Dicke model of 4 + 50 qubits with a diamagnetic term

Qubits with Pauli matrices X, Y, Z form groups of N = 4 and 50, and Σₛ sums over group s. They couple to an untruncated mode through q = a + a† and yₛ = ΣₛXᵢ/√Nₛ. In units of a's quantum,
H = a†a + 0.75Σ₁Zᵢ + Σ₂Zᵢ + 0.25q² + 0.4qy₁ + 0.3qy₂.
Enclose the ground energy E over all spin sectors, and ⟨q²⟩.

Bounds and percentage ranges are rounded outwards (lower ends down, upper ends up), and product states' energies are rounded up. Gaps and percentage errors come from the printed numbers.

With |A|² = A†A, a†a = |a − a†|²/4 + q²/4 − 1/2, so the commuting coordinates x = (q, y₁, y₂) have the potential xᵀKx/4, with K = [2, 0.8, 0.6; 0.8, 0, 0; 0.6, 0, 0]. The qubits' splittings are Δ = 1.5, 2. If each group were an oscillator (Holstein–Primakoff), the squared frequencies would be the eigenvalues of diag(1, 1.5, 2)(K + diag(0, 1.5, 2)), so z³ − 8.25z² + 19.82z − 12.54 = 0 and z ≈ 0.995, 2.88, 4.37. The unrounded roots estimate E as (Σ√z − 4.5)/2 − 53 ≈ −52.85686. A product state with ⟨X⟩ = 0, 0, and each mode in its best Gaussian state, gives E ≤ −52.79289. Ritz's method on 2480 permutation-symmetric states about it gives E ≤ −52.85604, a gain of C ≈ 0.0632.

From below, subtract |A|²/4 for one operator A on each mode and each qubit, as if the ground state were a Gaussian in x.
For a: A = (a − a†) + 1.346q + 0.287y₁ + 0.182y₂. Its commutator leaves (1.346 − 1)/2 = 0.173.
For a qubit of group 1: A = −icY + 1.239(X − y₁/√4) + (0.347q + 1.204y₁ − 0.018y₂)/√4. Its own X has the weight 1.239 + (1.204 − 1.239)/4 = 1.23025, so c = 1.5/1.23025 ≈ 1.219264 makes the commutator supply 0.75Z. In the sum over the group, Σ(X − y/√N)² = N − y² and its cross terms cancel, so the group costs 4(c² + 1.239²)/4 ≤ 3.02173.
For a qubit of group 2: A = −icY + 1.415(X − y₂/√50) + (0.257q − 0.021y₁ + 1.402y₂)/√50. Its own X has the weight 1.415 + (1.402 − 1.415)/50 = 1.41474, so c = 2/1.41474 ≈ 1.41368732, and the cost is 50(c² + 1.415²)/4 ≤ 50.00922.
Let W's rows be the linear forms in x that end each A. What is left of K is
K + diag(0, 1.239², 1.415²) − WᵀW = [0.001826, 0.001307, 0.00096; 0.001307, 0.002695, −0.00112; 0.00096, −0.00112, 0.003173].
That is positive semidefinite, with the nonzero pivots 0.0018, 0.0018, 8.1e-4, so E ≥ 0.173 − 3.02173 − 50.00922 = −52.85795.

With more digits, and with parts of W left out:
restriction | lower bound | gap/C | time
no x in the mode's A (adiabatic) | −53.501 | 10 | 10 ms
W diagonal | −53.499 | 10 | 10 ms
no q in the qubits' A | −52.928 | 1.1 | 20 ms
no y in the mode's A | −52.909 | 0.84 | 20 ms
no restriction | −52.85628 | 0.0038 | 20 ms
The oscillator estimate is too low by 0.91% to 1.3% of C.

Re-optimized squares give H + 0.01q² ≥ −52.8482 and H − 0.01q² ≥ −52.86448. Subtracting E ≤ −52.85604 and dividing shows 0.784 ≤ ⟨q²⟩ ≤ 0.844 in the ground state, where a's vacuum has 1.

With one thing changed, and C taken afresh in each row:
change | product state's ⟨X⟩ | its energy | oscillator estimate | E | gap/C
mode–qubit couplings × 0.25 | 0, 0 | −52.7928932 | −52.7965060 | [−52.7965059, −52.7965039] | 5.5e-4
× 0.5 | 0, 0 | −52.792893 | −52.807612 | [−52.807588, −52.807576] | 8.2e-4
× 0.75 | 0, 0 | −52.792893 | −52.827105 | [−52.826955, −52.826897] | 0.0017
× 1.5 | 0, 0 | −52.7928 | −52.9682 | [−52.9616, −52.9588] | 0.017
× 2 | 0.657, 0.137 | −52.915 | unstable | [−53.288, −53.226] | 0.20
each N × 4 | 0, 0 | −211.792893 | −211.856856 | [−211.856713, −211.856644] | 0.0011
each N × 20 | 0, 0 | −1059.792893 | −1059.856856 | [−1059.856838, −1059.856813] | 3.9e-4